Bounds on the spin states of a linear bridge between two t₂g² ions

The cluster has eight orbitals and eight electrons, with model parameters in eV:
- ion A: orbitals xz, yz and xy at ε = −1.2, with xz raised by 0.5; U = 4, J = 0.8
- ligand L: orbitals x and y at ε = 0; no interaction
- ion B: orbitals xz, yz and xy at ε = −1.2; U = 4, J = 0.8
Each atom has Σ εᵢnᵢ + U Σ nᵢ↑nᵢ↓, plus Kanamori's (U − 5J/2)nᵢnⱼ − 2J Sᵢ·Sⱼ + J(c†ᵢ↑c†ᵢ↓cⱼ↓cⱼ↑ + h.c.) for each pair of its orbitals. The hopping −t Σσ (c†ᵢσ cⱼσ + h.c.) has t = 0.6 for A(xz)–L(x), A(yz)–L(y), B(xz)–L(x) and B(yz)–L(y).

E(S) is this finite model's lowest energy with total spin S, measured from −1.6 eV, the rounded minimum without hopping. Which spin is lowest, and how much of the Hilbert space does a proof need?

Bounds are rounded outwards (lower ones down, upper ones up, after a tiny safety margin that can shift even round values). Unless stated otherwise, differences and percentages come from the printed numbers.

Write n(s) for an atom with n electrons and spin s. The atomic multiplets used below are
- A: 1(1/2) at −1.2; 2(1) at −0.8 and −0.3; 2(0) at 0.8 and 1.3; 3(3/2) at 1.7; 3(1/2) at 3.957 and 4.1
- L: 0 for any filling
- B: 1(1/2) at −1.2; 2(1) at −0.8; 3(3/2) at 1.2; 3(1/2) at 3.6

Sort the states of spin S into classes by the multiplet on each atom. If a state's parts have lengths xₖ, then ⟨H⟩ ≥ Σ fₖxₖ² − 2Σ τₖₗxₖxₗ, where fₖ is class k's atomic energy and τₖₗ, for l < k, is the norm of the hopping between two classes. So this comparison matrix's lowest eigenvalue bounds E(S) from below. H also conserves the parity of the electron count in each of {A(xz), L(x), B(xz)}, {A(yz), L(y), B(yz)}, A(xy) and B(xy), so each parity sector can have its own matrix, and E(S) is at least the least of their bounds. Numerically a lowest state lies in (odd, odd, odd, odd) for S = 0, 1 and 2. There the matrix has 97 classes for S = 0, 124 classes for S = 1 and 72 classes for S = 2, of which the table lists the main ones.

class | A L B | f | τ to earlier rows, S = 0 | τ to earlier rows, S = 1 | τ to earlier rows, S = 2 | x² at the bound, S = 2 | true weight
1 | 2(1) 4(0) 2(1) | 0 | – | – | – | 0.491 | 0.778
2 | 2(1) 4(0) 2(1) | 0.5 | – | – | – | 0.136 | 0.005
3 | 1(1/2) 4(0) 3(3/2) | 1.6 | no such state | – | – | 0.022 | 0.010
4 | 2(0) 4(0) 2(1) | 1.6 | no such state | – | no such state | – | –
5 | 2(1) 3(1/2) 3(3/2) | 2 | 0.693 to 1 | 0.693 to 1, 0.735 to 3 | 0.693 to 1, 0.735 to 3 | 0.083 | 0.089
6 | 2(0) 4(0) 2(1) | 2.1 | no such state | – | no such state | – | –
7 | 3(3/2) 4(0) 1(1/2) | 2.1 | no such state | – | – | 0.017 | 0.004
8 | 2(1) 3(1/2) 3(3/2) | 2.5 | 0.693 to 2 | 0.693 to 2, 0.735 to 3 | 0.693 to 2, 0.735 to 3 | 0.030 | 0.003
9 | 3(3/2) 3(1/2) 2(1) | 2.5 | 0.693 to 1, 0.693 to 2 | 0.693 to 1, 0.693 to 2, 1.04 to 7 | 0.693 to 1, 0.693 to 2, 1.04 to 7 | 0.126 | 0.060
10 | 2(1) 3(1/2) 3(1/2) | 4.4 | 0.648 to 1 | 0.648 to 1 | 0.648 to 1 | 0.012 | 0.015
11 | 3(3/2) 2(1) 3(3/2) | 4.5 | 0.548 to 5, 0.548 to 8, 0.775 to 9 | 0.693 to 5, 0.693 to 8, 0.980 to 9 | 0.693 to 5, 0.693 to 8, 0.980 to 9 | 0.017 | 0.007
12 | 3(1/2) 3(1/2) 2(1) | 4.757 | 0.525 to 1, 0.291 to 2 | 0.525 to 1, 0.291 to 2, 0.525 to 4, 0.291 to 6 | 0.525 to 1, 0.291 to 2 | 0.010 | 0.009
13 | 2(1) 3(1/2) 3(1/2) | 4.9 | 0.648 to 2 | 0.648 to 2 | 0.648 to 2 | 0.003 | 0.00009
14 | 3(1/2) 3(1/2) 2(1) | 4.9 | 0.490 to 1, 0.490 to 2 | 0.490 to 1, 0.490 to 2, 0.849 to 4, 0.849 to 6 | 0.490 to 1, 0.490 to 2 | 0.013 | 0.007
the rest | … | … | … | … | … | 0.040 | 0.013

With their entries unrounded, the whole matrices' lowest eigenvalues are at least −0.783, −1.053 and −0.949. Next, keep all states below a cut in f. Alone they give an upper bound. Keeping their coupling to the rest, whose own block is replaced by floors from its comparison matrix, gives a lower bound. For S = 2 the cuts keep 9, 39, 125, 315 and 611 of 720 states. The last row is a verified diagonalization, and the others took 77 s in all.

method | E(0) | E(1) | E(2)
classes by charge alone | ≥ −1.295 | ≥ −1.370 | ≥ −1.143
classes by multiplet | ≥ −0.857 | ≥ −1.234 | ≥ −1.069
classes by multiplet and parity | ≥ −0.783 | ≥ −1.053 | ≥ −0.949
cut at 1 eV | [−0.783, 0.001] | [−1.053, 0.001] | [−0.949, 0.001]
cut at 3 eV | [−0.783, −0.369] | [−0.822, −0.376] | [−0.758, −0.389]
cut at 6 eV | [−0.655, −0.553] | [−0.670, −0.560] | [−0.681, −0.574]
cut at 10 eV | [−0.625, −0.610] | [−0.637, −0.620] | [−0.658, −0.641]
cut at 16 eV | [−0.623, −0.622] | [−0.634, −0.632] | [−0.656, −0.655]
all states | [−0.6225, −0.6224] | [−0.6331, −0.6330] | [−0.6554, −0.6553]

For S = 2 the multiplet bound in the sector shown misses the last row's upper end by 0.2937 eV, or 45% of |E(2)|, which measures the gain from hopping. Making the true state's couplings between classes all negative accounts for 1% of the unrounded slack; that part is interference around loops of classes. The ground state is a quintet, as the same diagonalization puts the spins not shown at or above 1.69 eV, and the triplet is 22.2 to 22.4 meV higher. Given its upper bound, the rows down to the cut at 10 eV already exclude the other spins shown. Comparing the bounds by multiplet and parity with each other would wrongly favour S = 1. Successive intervals from S = 0 are in the ratio 1 : 2.10, where a Heisenberg coupling gives 1 : 2 and pure double exchange gives equal ones.

With every hopping scaled, the bound by multiplet and parity and a Lanczos vector give these brackets.

factor | E(0) | E(1) | E(2) | width/|E(2)|
0.25 | [−0.04293, −0.04205] | [−0.0438, −0.0421] | [−0.0436, −0.0421] | 3.6%
0.5 | [−0.179, −0.165] | [−0.196, −0.165] | [−0.190, −0.167] | 14%
1.5 | [−1.802, −1.298] | [−2.656, −1.346] | [−2.283, −1.446] | 58%
2 | [−3.144, −2.137] | [−4.712, −2.269] | [−3.930, −2.494] | 58%